Bose–Hubbard model on the chain with third neighbours at fixed chemical potential: moment bootstrap

Each site of the infinite chain with third neighbours (short bonds join i to i + 1, and long bonds i to i + 3) holds any number of bosons, n = b†b. A site has 2 short bonds and 2 long bonds.
H = −Σ_short (b_i†b_j + h.c.) − ¼ Σ_long (b_i†b_j + h.c.) + Σ n_i(n_i − 1).
Bound e, the lowest energy per site over all particle numbers.

Bounds and proved ranges are rounded outwards (lower ends down, upper ends up). Gaps come from the rounded bounds.

For a first lower bound, dropping (b_i − b_j)†(b_i − b_j) ≥ 0 from every bond leaves n(n − 1) − (5/2)n on each site. For n = 0, 1, 2, … this convex function starts 0, −5/2, −3, −3/2, 2, so e ≥ −3.

Trial states give the upper bounds −1.9320 from a mean-field product with ⟨n⟩ = 1.48 and |⟨b⟩| = 1.17; −1.9762 from a product of clusters of 4 sites; −2.0048, −2.0158, −2.0196 and −2.0197 from matrix-product states of bond dimension 2, 4, 8 and 12.

The bootstrap works with the moments of a large periodic lattice's ground state, which stays a ground state when averaged over the space group, complex conjugation and the global phase. Let 1 be a neighbour of site 0 across a short bond and 2 be a neighbour across a long bond, and average over the choices. Then
e = ⟨b†²b²⟩ − 2⟨b₀†b₁⟩ − ½⟨b₀†b₂⟩.
Minimizing this under constraints that the ground state obeys gives a lower bound. For any operators O, the matrix ⟨O†O′⟩ is positive (positivity), and ⟨[H, O]⟩ = 0 (stationarity). As no O can lower the energy, the matrix G(O, O′) = ½⟨O†[H, O′] + O′†[H, O]⟩ is positive too (stability). For example,
G(b, b) = −2⟨b†²b²⟩ + 2⟨b₀†b₁⟩ + ½⟨b₀†b₂⟩
G(b†, b†) = 4⟨n⟩ + 2⟨b†²b²⟩ − 2⟨b₀†b₁⟩ − ½⟨b₀†b₂⟩
G(n, n) = 2⟨b₀†b₁⟩ + ½⟨b₀†b₂⟩
G(b², b²) = −2⟨b†²b²⟩ − 4⟨b†³b³⟩ + 4⟨b₀†²b₀b₁⟩ + ⟨b₀†²b₀b₂⟩
G(b†b², b†b²) = −2⟨b†²b²⟩ − 6⟨b†³b³⟩ − 2⟨b†⁴b⁴⟩ + 4⟨b₀†²b₀b₁⟩ + ⟨b₀†²b₀b₂⟩ + 2⟨b₀†³b₀²b₁⟩ + ½⟨b₀†³b₀²b₂⟩
G(b†², b†²) = 4 + 32⟨n⟩ + 26⟨b†²b²⟩ + 4⟨b†³b³⟩ − 8⟨b₀†b₁⟩ − 2⟨b₀†b₂⟩ − 4⟨b₀†²b₀b₁⟩ − ⟨b₀†²b₀b₂⟩
G(b, b†b²) = −2⟨b†²b²⟩ − 2⟨b†³b³⟩ + 2⟨b₀†²b₀b₁⟩ + ½⟨b₀†²b₀b₂⟩

The first rung is positivity for the operators 1, b₀², b₀³, and b, b† and n on site 0 and its 4 neighbours. Later rungs add stationarity and stability, which grow with the moments in use, and these groups of operators with their adjoints (not counting any that the first rung has):
hops (8 operators): b_i†b_j, n_j on bonds at site 0
far (48 operators): b within five steps
two-step (24 operators): b_i†b_k for two-step paths that contain site 0
cubics (42 operators): b_i, n_i b_i, n_i b_j, b_i†b_j² on the hops' bonds
pairs (17 operators): b_i², b_i b_j there
quartics (25 operators): b_i†²b_i², b_i†²b_i b_j, n_i n_j there
integers: ⟨O†(n₀ − m)(n₀ − m − 1)O′⟩ is positive, for m = 0…3 and O of degree 2 or less
Each dual certificate is checked in interval arithmetic. Its residual is controlled by a priori bounds ⟨b†ᵏbᵏ⟩ ≤ 2.3, 2.9, 4.8, 8.8, … for k = 1, 2, …, which follow from G(bᵏ, bᵏ) ≥ 0.

Each row keeps the earlier constraints. Where there was a choice, the first column shows the gap that each candidate would leave, and the best was taken. Gaps to −2.0197 are relative to the size of the best trial state's hopping energy, which is 3.53.
gap if added | added | moments | largest matrix | e ≥ | gap | seconds (other candidates excluded)
– | first rung | 13 | 6 | −3.0626 | 30% | 0.02
– | stationarity and stability | 21 | 6 | −3.0626 | 30% | 0.04
hops 5.2%, far 30%, two-step 13%, cubics 8.8%, pairs 30%, quartics 24%, integers 28% | hops | 121 | 14 | −2.2032 | 5.2% | 0.08
far 5.0%, two-step 3.2%, cubics 3.1%, pairs 4.4%, quartics 3.0%, integers 5.2% | quartics | 295 | 39 | −2.1253 | 3.0% | 0.2
far 2.9%, two-step 1.4%, cubics 2.6%, pairs 3.0%, integers 2.8% | two-step | 643 | 63 | −2.0697 | 1.4% | 0.6
far 1.3%, cubics 1.2%, pairs 1.4%, integers 1.4% | cubics | 965 | 63 | −2.0629 | 1.2% | 1
far 0.69%, pairs 1.2%, integers 1.2% | far | 1623 | 63 | −2.0442 | 0.69% | 6
pairs 0.69%, integers 0.69% | pairs | 1623 | 63 | −2.0442 | 0.69% | 8
– | integers | 1653 | 63 | −2.0442 | 0.69% | 8
The last rung has 202 stationarity equations. Its gap is 2.3% without stability, 1.4% without quartics, 1.3% without two-step, 1.2% without cubics, 1.2% without far, 1.0% without hops, 0.74% without stationarity and still 0.69% without integers or without pairs.

Some optimal moments of the first and last rungs follow. They are uncertified, and quantities at an optimum use their unrounded values. Extremizing a moment on the last rung, with the energy held below the best trial state's, proves a range for it. A dash marks a first-rung moment that isn't in e, or a range that wasn't calculated.
moment | first rung | last rung | proved range
⟨n⟩ | 1.75 | 1.51 | 1.44 to 1.58
⟨b†²b²⟩ | 1.31 | 1.50 | 1.35 to 1.67
⟨b₀†b₁⟩ | 1.75 | 1.43 | 1.36 to 1.49
⟨b₀†b₂⟩ | 1.750 | 1.376 | –
⟨n₀n₁⟩ | – | 2.107 | –
⟨b†³b³⟩ | – | 0.942 | –
At the last optimum, G(b, b†b²)² ≤ G(b, b) G(b†b², b†b²) reads 0.632² ≤ 0.543 × 2.36. The density is strictly between 1 and 2, which excludes a Mott insulator of integer filling. Maximizing e under the same constraints, with no trial state, gives e ≤ −0.4566. In all, −2.0442 ≤ e ≤ −2.0197. Fitted to the last rung's moments, the operator A ≈ b₀ + 0.32n₀b₀ − 0.55 Σ_short b_j − 0.12 Σ_long b_j + 0.037n₀ Σ_short b_j + 0.0005n₀ Σ_long b_j − 0.055 Σ_short n_j b_j − 0.014 Σ_long n_j b_j has ⟨A†A⟩ = 0.0015 before rounding, against 1.5 for its first term alone, so its square is a nearly tight constraint.

With stationarity, stability, hops, quartics and two-step added, at other chemical potentials:
coefficient of Σ n | e ≥ | trial state's e | ⟨n⟩
1 | −0.821 | −0.782 | 0.77 to 1.09
1/2 | −1.378 | −1.333 | 1.03 to 1.36
−1/2 | −2.895 | −2.836 | 1.53 to 1.90
−1 | −3.850 | −3.789 | 1.79 to 2.16